Four polarized electrons on a sphere around a monopole

Four polarized electrons move on a continuous sphere of radius R = 0.2 bohr, pierced evenly by six flux quanta (all Landau levels, no Zeeman term). In units of R and ħ²/mR², and with kinetic momenta π, H = Σ½πᵢ² + ΣV over six pairs, with V = 0.2/r along the chord r. E is the lowest level with L = 4.

Bounds are rounded outwards (lower ones down, upper ones up). Gaps come from the printed numbers.

Shells l = 3, 4, 5, 6, … have energies 1.5, 5.5, 10.5, 16.5, … This symmetry first occurs in the configuration (3)⁴, and has 1, 5, 10, 4, 7, 19, 4, … multiplets at kinetic energies 6, 10, 14, 15, 18, 19, 21, … So r ≤ 2 gives E ≥ 6 + 6 × 0.1 = 6.6.

In Legendre polynomials 1/r = ΣPₖ and r = 4/3 − (4/5)P₁ − (4/21)P₂ − (4/45)P₃ − (4/77)P₄ − … By exchange symmetry and angular momentum J, that state and the first of some other symmetries have these numbers of pairs.
pair | J | ⟨1/r⟩ = ⟨P₀⟩ + ⟨P₁⟩ + … | ⟨r⟩ | L = 4 | L = 3 | L = 2 | L = 6
(3)², antisymmetric | 1 | 1 − 11/16 + 5/16 − 1/12 + 1/132 + … = 315/572 | 119/65 | 17/14 | 9/14 | 12/7 | 3/7
(3)², antisymmetric | 3 | 1 − 3/8 − 5/72 + 1/12 − 1/132 + … = 1615/2574 | 1.6397 | 5/3 | 3 | 5/3 | 5/3
(3)², antisymmetric | 5 | 1 + 3/16 − 25/144 − 1/12 − 17/1452 + … ≈ 0.91833 | 1.2244 | 131/42 | 33/14 | 55/21 | 82/21
For L = 4, first order is 6 + 0.2 × (0.6687 + 1.0457 + 2.8643), so E ≤ 6.916. Bazley's V ≥ Π(ΠV⁻¹Π)⁻¹Π, with Π projecting on this configuration, puts 1/⟨r⟩ for ⟨1/r⟩, giving 6 + 0.2 × (0.6633 + 1.0164 + 2.5474) ≈ 6.845. The untouched levels start at 10, so E ≥ 6.845.

Projecting V + c on all products under a kinetic cut leaves the others above cut − 6c. For example 1/(V + 4.5) ≈ 0.213 − 0.00799P₁ − 0.00723P₂ − 0.00663P₃ − … Against Rayleigh–Ritz there, relative to the Coulomb shift 0.913:
cut | multiplets | c | lower | upper | gap | time
14 | 6 | 1.1 | 6.9067 | 6.9143 | 0.83% | 30 ms
18 | 20 | 1.8 | 6.9107 | 6.9138 | 0.34% | 80 ms
23 | 52 | 2.6 | 6.9120 | 6.9136 | 0.18% | 0.15 s
28 | 110 | 3.5 | 6.91259 | 6.91351 | 0.10% | 0.36 s
34 | 224 | 4.5 | 6.91289 | 6.91348 | 0.065% | 1.8 s
At the last cut c = 0 would give 6.90882. Altogether 6.91289 ≤ E ≤ 6.91348. In the trial state's main configurations, the projected (and trial) state has weight 1.000 (1.000) in (3)⁴, and its pairs average P₁ ≈ −0.150 (−0.150), P₂ ≈ −0.049 (−0.049) and P₃ ≈ −0.036 (−0.036).

The same method encloses those other symmetries' lowest levels.
symmetry | first in | first order | lowest level | against E
L = 3 | (3)⁴ | 6 + 0.2 × (0.3540 + 1.8823 + 2.1646) ≈ 6.880 | [6.87778, 6.87849] | 0.03440 to 0.03570 below
L = 2 | (3)⁴ | 6 + 0.2 × (0.9441 + 1.0457 + 2.4052) ≈ 6.879 | [6.87703, 6.87781] | 0.03508 to 0.03645 below
L = 6 | (3)⁴ | 6 + 0.2 × (0.2360 + 1.0457 + 3.5859) ≈ 6.974 | [6.9691, 6.9703] | 0.05562 to 0.05741 above